Lower bounds from smaller clusters, for charges (+3, −2, −1, −1) of masses (10, 3, 1.5, 1)

Four point charges move in continuous three-dimensional space, with H = Σ pᵢ²/2mᵢ + Σᵢ<ⱼ qᵢqⱼ/rᵢⱼ and ħ = 1. Particles 1 to 4 have charges +3, −2, −1, −1 and masses 10, 3, 1.5, 1. E is the bottom of the spectrum, at zero total momentum. Labels such as 12 name groups of particles. Bound E by splitting H.

Bounds are rounded outwards (lower ones down, upper ones up). Gaps, and percentages of them, come from the printed numbers.

If H is split into pieces, E is at least the sum of their ground energies. An attraction −g/r with kinetic energy νk²/2, where the momentum k is conjugate to the separation, has the ground energy −g²/(2ν). An isolated pair has ν = 1/mᵢ + 1/mⱼ:
attracting pairs | g | ν | energy alone
12 | 6 | 13/30 | −41.54
13 | 3 | 23/30 | −5.870
14 | 3 | 1.1 | −45/11

Drop the repulsions (23, 24, 34) and divide each particle's kinetic energy equally among its attractions. Rounded down, the pairs get ν₁₂ = 11/30; ν₁₃ = 0.7; ν₁₄ = 31/30, so E ≥ −½[36/(11/30) + 9/0.7 + 9/(31/30)] ≥ −59.88. Better, particle 1 gives all to 12. Then ν₁₂ = 13/30; ν₁₃ = 2/3; ν₁₄ = 1, and E ≥ −½[36/(13/30) + 9/(2/3) + 9/1] ≥ −52.79.

At zero total momentum p₁ can be eliminated, and any combination Σcₙpₙ with cⱼ − cᵢ = 1 (and c₁ = 0) is conjugate to the separation of i and j. A semidefinite program picks
k₁₂ = p₂ + 0.2p₃ + 0.21p₄, ν₁₂ = 0.43
k₁₃ = 0.02p₂ + p₃ + 0.06p₄, ν₁₃ = 0.744
k₁₄ = 0.01p₂ + 0.03p₃ + p₄, ν₁₄ = 1.072
To three decimals, Σνk² is 0.43p₂² + 0.762p₃² + 1.094p₄² + 0.202p₂·p₃ + 0.204p₂·p₄ + 0.19p₃·p₄, and twice the kinetic energy is 0.433p₂² + 0.767p₃² + 1.1p₄² + 0.2p₂·p₃ + 0.2p₂·p₄ + 0.2p₃·p₄. Unrounded, the latter minus the former is positive semidefinite. So E ≥ −½[36/0.43 + 9/0.744 + 9/1.072] ≥ −52.11.

A triple can also keep part of a repulsion. Each takes a positive part of the kinetic form, which fixes its three ν (rounded here, with their shares of the isolated values; the rest of each is spent in triples that lack that pair). Its energy is at least inf (hφ)/φ for its Hamiltonian h and any φ > 0 (Barta). Here log φ is a polynomial of 255 terms in compactified distances, and Bernstein expansions verify the infimum. With optimized shares:
123: potential −4.98/r₁₂ − 2.31/r₁₃ + 2/r₂₃, with ν₁₂ = 0.3597 (83%), ν₁₃ = 0.3274 (43%), ν₂₃ = 0.5080 (51%). Its pair 12 alone would have −34.47, and the triple is above −34.751.
124: potential −1.02/r₁₂ − 2.07/r₁₄ + 2/r₂₄, with ν₁₂ = 0.07367 (17%), ν₁₄ = 0.30343 (28%), ν₂₄ = 0.21523 (16%). Its pair 12 alone would have −7.061, and the triple is above −7.110.
134: potential −0.69/r₁₃ − 0.93/r₁₄ + 1/r₃₄, with ν₁₃ = 0.4379 (57%), ν₁₄ = 0.7956 (72%), ν₃₄ = 1.0644 (64%). Its pair 13 alone would have −0.544, and the triple is above −0.545.
So E ≥ −34.751 − 7.110 − 0.545 ≥ −42.41.

From above, the separately calculated fragments 123 + 4 give E ≤ −42.25, which 200 correlated Gaussians don't improve. Relative to that energy:
pieces | E ≥ | gap | seconds
pairs, equal shares | −59.88 | 42% | –
pairs, tuned shares | −52.79 | 25% | –
pairs, mixed momenta | −52.11 | 23% | 0.03
triples | −42.41 | 0.38% | 47
Thus −42.41 ≤ E ≤ −42.25, from the row for triples. Triples close 98% of the gap that pairs leave.

The rest is uncertified. The triples' own trial energies add up to −42.27, so up to about 88% of their gap comes from bounding them, and the rest from the splitting. With the repulsions dropped, the best triples would give about −51.7. The last column is the loss, relative to |E|, of the best splitting without that triple and its copies.
triple | loss without it
123 | 13%
124 | 8.1%
134 | 1.1%